Temple and Schur bounds for Fe₄ as a sulfide-bridged cubane

Sites 1, 2, 4 are Fe³⁺ (s = 5/2); site 3 is Fe²⁺ (s = 2). H = Σ J Sᵢ·Sⱼ over 6 bonds (model values, cm⁻¹):
J = 220 on 1–2
J = 200 on 1–4, 2–4
J = 100 on 3–4
J = 80 on 1–3, 2–3
Bound E(S), the lowest energy of total spin S, and find the ground state's spin.

Bounds are rounded outwards (lower ones down, upper ones up), and the terms of Schur's sum are rounded up. Errors and differences come from the printed numbers.

With S(…) summing spins, H is H₀ = 220 S₁·S₂ + 200 S(1,2)·S₄ + 80 S(1,2,4)·S₃ plus V = 20 S₃·S₄. If S(1,2) and S(1,2,4) have spins a and b, H₀ has Kambe's levels ε = 10 a(a+1) + 60 b(b+1) + 40 S(S+1) − 3040. Also 20 S₃·S₄ ≥ −20×2×(5/2 + 1) = −140.

By Weyl, a sector's nth level is at least its nth ε − 140; ρ is this bound for n = 2. Its first Kambe state has ⟨H⟩ = η ≥ E, where each bond of V adds J × projection factors × the dot product of the groups it joins. V's squared elements w to other states follow from 6j symbols, and only nonzero ones are listed. Temple gives E ≥ η − Σw/(ρ − η) if η < ρ. The Schur complement gives E ≥ L if L < ρ and Σ w/(ε − 140 − L) ≤ η − L.

S = 1/2, 10 multiplets: (a, b) = (1, 3/2) at ε = −2765, (2, 3/2) at −2725, (3, 3/2) at −2665, (4, 3/2) at −2585, …
  η = −2765 + 20×(7/5)×(−9/2) = −2891, and ρ = −2865.
  To (1, 5/2) at −2465: w = 20²×14/25 = 224
  Temple: E ≥ −2891 − 224/26 ≥ −2899.616.
  Schur: L = −2891.782 works, as 224/286.782 ≤ 0.7811 ≤ 0.782.

S = 3/2, 17 multiplets: (a, b) = (2, 1/2) at ε = −2785, (3, 1/2) at −2725, (1, 3/2) at −2645, (2, 3/2) at −2605, …
  η = −2785 + 20×(7/3)×(−3/2) = −2855, and ρ = −2865.
  To (2, 3/2) at −2605: w = 20²×7 = 2800
  Temple fails, as η ≥ ρ.
  Schur: L = −2876.322 works, as 2800/131.322 ≤ 21.3217 ≤ 21.322.

Diagonalization certifies −2891.73991 ≤ E(1/2) ≤ −2891.73990. Errors from that upper end, relative to η − E ≈ −2891 + 2891.7399 = 0.7399, with Schur and Ritz keeping the lowest Kambe states exactly:
  Weyl: ≥ −2905 (1792%)
  Temple: ≥ −2899.616 (1064%)
  1 to 5 states: ≥ −2891.782 (5.7%), ≤ −2891 (100%)
  9 states: ≥ −2891.73991 (<0.01%), ≤ −2891.73990 (<0.01%)
With the true second level, about −2805.00, in place of ρ, Temple's formula would give −2891 − 224/86 ≈ −2893.605, an error of 252%.

For other spins Weyl gives E(5/2) ≥ −2725 from (2, 1/2), E(7/2) ≥ −2305 from (1, 3/2), E(9/2) ≥ −1665 from (0, 5/2), and no less for the rest. So S = 1/2 is lowest, by between −2876.322 + 2891.7399 = 15.4179 and −2855 + 2891.73991 = 36.73991 cm⁻¹.